SU(2) electrons at fillings 1/3, 2/3 and 11/10 of the n = 2 Landau level, in a square quantum well

Electrons with two degenerate flavours on the infinite plane are confined to the n = 2 Landau level, with ν particles per flux quantum. Lengths are in magnetic lengths ℓ, and energies in e²/ℓ. The heights z and z′ are averaged over the lowest subband of a well of width 2, with density ∝ sin²(πz/2). The pair potential is v(r) = ⟨1/√(r² + (z − z′)²)⟩, with transform v̂(k) = (2π/k)⟨exp(−k|z − z′|)⟩. The level's form factor is F = 1 − x + (1/8)x², with x = k². We bound ε, the least interaction energy per particle less the uniform mean field, over all flavour states, in this projected model.

Bounds are rounded outwards: lower ones and their terms down, and upper ones (the trial states' energies) up. Gaps and percentages come from the printed numbers.

The guiding centres Rⱼ have a structure factor s = ⟨|Σⱼ exp(ik·Rⱼ)|²⟩/N ≥ 0, averaged over angles and without the mean density's peak. Write x = k² and [f] = ∫s f exp(−x/2) dx. A particle has on average aₘ = 2ν − 2(−1)ᵐ + [Lₘ] ≥ 0 partners of relative angular momentum m, with Laguerre's Lₘ(x). Swapping a pair's flavours gives −(−1)ᵐ, so the SU(2) generators' structure factor, also nonnegative, has moments [Lₘ]′ = 3 − (3/2)aₘ for even m and −3 + (1/2)aₘ for odd m. Pairs of holes can't be negative in number either, so aₘ ≥ 12 − 12/ν for odd m and 4 − 4/ν for even m. With U = (1 − x + (1/8)x²)² v̂/(4π), ε = ε₀ + [U]/2, where ε₀ = −½∫U exp(−x/2) dx = −0.29002, rounded down. Since s ≥ 0, any W ≤ U has [W] ≤ [U], and any Y ≥ 0 has [Y] ≥ 0. A certificate is a W whose moment the constraints bound from below. Interval arithmetic proves each inequality for all x > 0.

ν = 1/3.
W = 0.0333L₀ + 0.0177L₂ + 0.0088L₃ + 0.0241L₄ + 0.006L₅ = 0.0899 − 0.1882x + 0.2487x²/2 − 0.1652x³/6 + 0.0541x⁴/24 − 0.006x⁵/120 ≤ U

x | 0.5 | 1.2 | 2.4 | 4 | 6.2 | 9.6 | 14.3
U | 0.1522 | 0.0001 | 0.0865 | 0.1275 | 0.0141 | 0.5352 | 6.696
W | 0.0236 | 0.0001 | 0.0447 | 0.0904 | 0.0139 | 0.4524 | 6.676

So [W] = 0.1206 − 0.1798ν + 0.0333a₀ + 0.0177a₂ + 0.0088a₃ + 0.0241a₄ + 0.006a₅, and ε ≥ −0.29002 + 0.03033 = −0.25969.

ν = 2/3.
W = 0.01765L₀ + 0.0113L₂ + 0.017L₄ + 0.0025L₅ = 0.04845 − 0.1031x + 0.1383x²/2 − 0.093x³/6 + 0.0295x⁴/24 − 0.0025x⁵/120 ≤ U
Y = 0.0001L₀ ≥ 0

x | 0.5 | 1.2 | 2.5 | 4 | 7.3 | 9.5 | 20
U | 0.1522 | 0.0001 | 0.0938 | 0.1275 | 0.0103 | 0.4899 | 31.78
W | 0.0123 | 0.00002 | 0.0267 | 0.0438 | 0.0098 | 0.4201 | 31.65
Y | 0.0001 | 0.0001 | 0.0001 | 0.0001 | 0.0001 | 0.0001 | 0.0001

So [W] − [Y]′ = 0.0866 − 0.0969ν + 0.0178a₀ + 0.0113a₂ + 0.017a₄ + 0.0025a₅, and ε ≥ −0.29002 + 0.01100 = −0.27902.

ν = 11/10.
W = 0.0113105L₀ + 0.007516L₂ + 0.011405L₄ + 0.000162L₇ = 0.0303935 − 0.061786x + 0.079348x²/2 − 0.05129x³/6 + 0.017075x⁴/24 − 0.003402x⁵/120 + 0.001134x⁶/720 − 0.000162x⁷/5040 ≤ U
Y = 0.000001L₀ ≥ 0

x | 0.5 | 1.2 | 1.3 | 2 | 5.3 | 6.8 | 10 | 15
U | 0.1522 | 0.0001 | 0.0023 | 0.0534 | 0.0636 | 0.00003 | 0.7428 | 8.521
W | 0.0084 | 0.00002 | 0.0003 | 0.0077 | 0.0187 | 0.00002 | 0.3648 | 6.117
Y | 1×10⁻⁶ | 1×10⁻⁶ | 1×10⁻⁶ | 1×10⁻⁶ | 1×10⁻⁶ | 1×10⁻⁶ | 1×10⁻⁶ | 1×10⁻⁶

So [W] − [Y]′ ≥ 0.00444 + 0.011312(a₀ − 4/11) + 0.007516(a₂ − 4/11) + 0.011405(a₄ − 4/11) + 0.000162(a₇ − 12/11), and ε ≥ −0.29002 + 0.00222 = −0.28780.

Upper bounds come from Hartree–Fock states with full flavours and one partly filled. Uniform occupation f of a flavour gives its particles fε₀.

State | ν = 1/3 | ν = 2/3 | ν = 11/10
uniform occupation | −0.0966 | −0.1933 | −0.2662
stripes | −0.2252 (period 6.2) | −0.2576 (period 6.2) | −0.2786 (period 7.2)
triangular Wigner crystal | −0.2160 | −0.2530 (of holes) | −0.2816
triangular crystal of 2-particle bubbles | −0.2344 | −0.2622 (of holes) | −0.2757
triangular crystal of 3-particle bubbles | −0.2286 | −0.2593 (of holes) | –
triangular crystal of 4-particle bubbles | −0.2074 | −0.2487 (of holes) | –

Optimized lower bounds follow, first from the pair constraints up to a given m, and last with one group of them left out.

Constraints | ν = 1/3 | ν = 2/3 | ν = 11/10 | Time
s ≥ 0 alone | −0.2901 | −0.2901 | −0.2901 | –
m ≤ 1 | −0.2901 | −0.2901 | −0.2901 | 0.1 s
m ≤ 3 | −0.2901 | −0.2901 | −0.2901 | 0.1 s
m ≤ 5 | −0.2596 | −0.2788 | −0.2888 | 0.1 s
m ≤ 7 | −0.2576 | −0.2788 | −0.2878 | 0.1 s
m ≤ 11 | −0.2576 | −0.2788 | −0.2878 | 0.2 s
m ≤ 15 | −0.2576 | −0.2788 | −0.2878 | 0.2 s
m ≤ 19 | −0.2576 | −0.2788 | −0.2878 | 0.4 s
m ≤ 19 without aₘ ≥ 0 | −0.2901 | −0.2901 | −0.2878 | –
m ≤ 19 without the flavour channel | −0.2576 | −0.2788 | −0.2878 | –
m ≤ 19 without hole pairs | – | – | −0.2901 | –

With gaps relative to the best trial energy:
At ν = 1/3, −0.2576 ≤ ε ≤ −0.2344 (9.9%); at maximal polarization, the pair constraints of the one partly filled flavour give ε ≥ −0.2571.
At ν = 2/3, −0.2788 ≤ ε ≤ −0.2622 (6.3%); at maximal polarization, the pair constraints of the one partly filled flavour give ε ≥ −0.2736.
At ν = 11/10, −0.2878 ≤ ε ≤ −0.2816 (2.2%); at maximal polarization, the pair constraints of the one partly filled flavour give ε ≥ −0.2823.

The first amplitudes at the relaxations' optima are uncertified, and 0 means under 0.0005.

m | 0 | 1 | 2 | 3 | 4 | 5 | 6 | 7
pseudopotential Vₘ | 0.443 | 0.348 | 0.336 | 0.301 | 0.292 | 0.249 | 0.222 | 0.202
ν = 1/3: aₘ with pair constraints | 0 | 1.24 | 0 | 0 | 0 | 0 | 0 | 0
in the best trial state | 0 | 1.04 | 0 | 0.38 | 0 | 1.08 | 0 | 1.63
ν = 2/3: aₘ with pair constraints | 0 | 2.75 | 0 | 1.94 | 0 | 0 | 3.72 | 1.79
in the best trial state | 0 | 2.52 | 0 | 2.19 | 0 | 2.54 | 0 | 2.81
ν = 11/10: aₘ with pair constraints | 0.36 | 4.04 | 0.36 | 3.94 | 0.36 | 2.88 | 2.84 | 1.09